Chiral Rabi model with a Stark term: bounds on ⟨σz⟩

A doublet (σz = ±1, σ₊ = σ₋† = |↑⟩⟨↓|) couples to untruncated oscillators a and b. In units of a's quantum,
H = a†a + 0.5b†b + 0.1σz − 0.1σz a†a + 0.4(aσ₊ + a†σ₋) + 0.4(b†σ₊ + bσ₋).
Enclose ⟨σz⟩ in the lowest of the states that H connects to |0,0,↑⟩ (no quanta in a, none in b).

Bounds are rounded outwards (lower ones down, upper ones up), and pivots are rounded down. Widths come from the printed numbers.

bσ₋ annihilates |0,0,↑⟩, and a†σ₋ and b†σ₊ alternately generate |0,0,↑⟩, |1,0,↓⟩, |1,1,↑⟩, |2,1,↓⟩, |2,2,↑⟩, …. In this chain d(n) = ⟨n|H|n⟩ and β(n) = ⟨n−1|H|n⟩², counting sites from 0.
|j,j,↑⟩: d(2j) = j + 0.5j + 0.1 − 0.1j = 1.4j + 0.1, β(2j) = 0.16j.
|j+1,j,↓⟩: d(2j+1) = (j+1) + 0.5j − 0.1 + 0.1(j+1) = 1.6j + 1, β(2j+1) = 0.16(j+1).
Thus d = 0.1, 1, 1.5, 2.6, 2.9, 4.2, 4.3, 5.8, … and β = 0, 0.16, 0.16, 0.32, 0.32, 0.48, 0.48, 0.64, ….

The lowest state is a trial state for H + εσz, whose lowest level therefore obeys E(ε) ≤ E(0) + ε⟨σz⟩. So E(0) is needed from above, and E(±ε) from below. The state ψ = (50, −21, 6, −1) has Σψ² = 2978 and Σdψ² = 250 + 441 + 54 + 2.6 = 747.6, and the links subtract 2(1050√0.16 + 126√0.16 + 6√0.32) ≥ 947.58, so ⟨H⟩ ≤ (747.6 − 947.58)/2978 ≤ −0.0671. Its own value of σz, (2500 − 441 + 36 − 1)/2978 ≈ 0.703, is no bound.

For ε = 0.05, d(2j) = 1.4j + 0.15 and d(2j+1) = 1.6j + 0.95. For any weight q > 0, a link can lower the energy by at most qψ(n)² + (β/q)ψ(n−1)², by a completed square. So H ≥ diag R, with R(n) = d(n) − q(n) − β(n+1)/q(n+1) and q(0) = 0. The weights q(2j) = 1.25j and q(2j+1) = 1.25(j+1) give
R(2j) = 1.4j + 0.15 − 1.25j − 0.128 = 0.15j + 0.022,
R(2j+1) = 1.6j + 0.95 − 1.25(j+1) − 0.128 = 0.35j − 0.428.
Beyond site 3, R(n) ≥ R(5) = 0.272 ≥ x = −0.0334, so there the pivots of H − x, eliminated inwards by p(n) = d(n) − x − β(n+1)/p(n+1), are at least q(n). From q(4) = 2.5, rounding down:
p(3): 2.5834 − 0.32/2.5 → 2.4554
p(2): 1.5834 − 0.32/2.4554 → 1.453
p(1): 0.9834 − 0.16/1.453 → 0.8732
p(0): 0.1834 − 0.16/0.8732 → 0.0001
All are positive, so E(0.05) ≥ −0.0334.

For ε = −0.05, d(2j) = 1.4j + 0.05 and d(2j+1) = 1.6j + 1.05. The same q gives R(2j) = 0.15j − 0.078 and R(2j+1) = 0.35j − 0.328. Beyond site 3, R(n) ≥ R(4) = 0.222 ≥ x = −0.1037, and from q(4) = 2.5:
p(3): 2.7537 − 0.32/2.5 → 2.6257
p(2): 1.5537 − 0.32/2.6257 → 1.4318
p(1): 1.1537 − 0.16/1.4318 → 1.0419
p(0): 0.1537 − 0.16/1.0419 → 0.0001
So E(−0.05) ≥ −0.1037.

Hence ⟨σz⟩ ≥ (−0.0334 + 0.0671)/0.05 = 0.674 and ⟨σz⟩ ≤ (−0.0671 + 0.1037)/0.05 = 0.732. With more digits in the energies:
last site kept | ε | lower | upper | width/range of σz
1 | ±0.1 | −0.76 | 0.92 | 0.84
1 | ±0.01 | −1.09 | 2.48 | 1.8
1 | ±0.001 | −17.2 | 18.5 | 18
3 | ±0.1 | 0.654 | 0.745 | 0.046
3 | ±0.01 | 0.693 | 0.716 | 0.012
3 | ±0.001 | 0.63 | 0.78 | 0.075
7 | ±0.1 | 0.654 | 0.744 | 0.045
7 | ±0.01 | 0.7001 | 0.7090 | 0.0045
7 | ±0.001 | 0.70420 | 0.70509 | 4.5e-4

The curvature −E″(0) ≈ 0.88 adds about 0.88|ε| to the width at small ε, while errors in the energies are divided by |ε|. From the row with last site 7 and ε = ±0.001, 0.70420 ≤ ⟨σz⟩ ≤ 0.70509.